Sturm sequences for a spin-1 condensate of eight atoms

Three boson modes hold 8 atoms with n₊ = n₋, and H = Un₀n₊ + δn₊ + g(a₊†a₋†a₀² + h.c.). Enclose the two lowest levels E₀ and E₁ for
  (a) U = −2, δ = 2, g = 1
  (b) U = 1, δ = 4, g = 1
  (c) U = −2, δ = 8, g = 1
  (d) U = 2, δ = −3, g = 1

Bounds are rounded outwards (lower ones down, upper ones up), and square roots are rounded up. Percentages come from the rounded numbers as printed, and are rounded up.

(a) In the states with n₊ = k, for k = 0 to 4, H is tridiagonal, and the squared element from k to k + 1 is cₖ = g²(k + 1)²(8 − 2k)(7 − 2k). The diagonal is d = (0, −10, −12, −6, 8), and c = (56, 120, 108, 32). With √c ≤ (7.5, 11, 10.4, 5.7), Gershgorin gives E₀ ≥ −33.4. Gaussian elimination writes H − E as a sum of squares, weighted by the pivots q₀ = d₀ − E and qₖ₊₁ = dₖ₊₁ − E − cₖ/qₖ. By Sylvester's law of inertia, as many are negative as there are levels below E. They are exact fractions, shown rounded:
E | pivots (rounded) | levels below E
−26.2 | 26.20, 14.06, 5.67, 1.14, 6.16 | 0
−26.1 | 26.10, 13.95, 5.50, 0.47, −34.62 | 1
−11.2 | 11.20, −3.80, 30.78, 1.69, 0.28 | 1
−11.1 | 11.10, −3.95, 29.52, 1.44, −3.10 | 2
So −26.2 < E₀ < −26.1 and −11.2 < E₁ < −11.1. E₁ − E₀ is 15 to within 0.7%.

(b) The diagonal is d = (0, 10, 16, 18, 16), and c = (56, 120, 108, 32). With √c ≤ (7.5, 11, 10.4, 5.7), Gershgorin gives E₀ ≥ −8.5.
E | pivots (rounded) | levels below E
−6.2 | 6.20, 7.17, 5.46, 4.41, 14.95 | 0
−6.1 | 6.10, 6.92, 4.76, 1.40, −0.72 | 1
2.9 | −2.90, 26.41, 8.56, 2.48, 0.19 | 1
3 | −3.00, 25.67, 8.32, 2.03, −2.79 | 2
So −6.2 < E₀ < −6.1 and 2.9 < E₁ < 3. E₁ − E₀ is 9.1 to within 1.1%.

(c) The diagonal is d = (0, −4, 0, 12, 32), and c = (56, 120, 108, 32). With √c ≤ (7.5, 11, 10.4, 5.7), Gershgorin gives E₀ ≥ −22.5.
E | pivots (rounded) | levels below E
−16.7 | 16.70, 9.35, 3.86, 0.73, 4.85 | 0
−16.6 | 16.60, 9.23, 3.59, −1.45, 70.67 | 1
−2.7 | 2.70, −22.04, 8.14, 1.44, 12.47 | 1
−2.6 | 2.60, −22.94, 7.83, 0.81, −4.94 | 2
So −16.7 < E₀ < −16.6 and −2.7 < E₁ < −2.6. E₁ − E₀ is 14 to within 0.8%.

(d) The diagonal is d = (0, 9, 10, 3, −12), and c = (56, 120, 108, 32). With √c ≤ (7.5, 11, 10.4, 5.7), Gershgorin gives E₀ ≥ −17.7.
E | pivots (rounded) | levels below E
−14.7 | 14.70, 19.89, 18.67, 11.91, 0.01 | 0
−14.6 | 14.60, 19.76, 18.53, 11.77, −0.12 | 1
−8 | 8.00, 10.00, 6.00, −7.00, 0.57 | 1
−7.9 | 7.90, 9.81, 5.67, −8.15, −0.17 | 2
So −14.7 < E₀ < −14.6 and −8 < E₁ < −7.9. E₁ − E₀ is 6.7 to within 1.5%.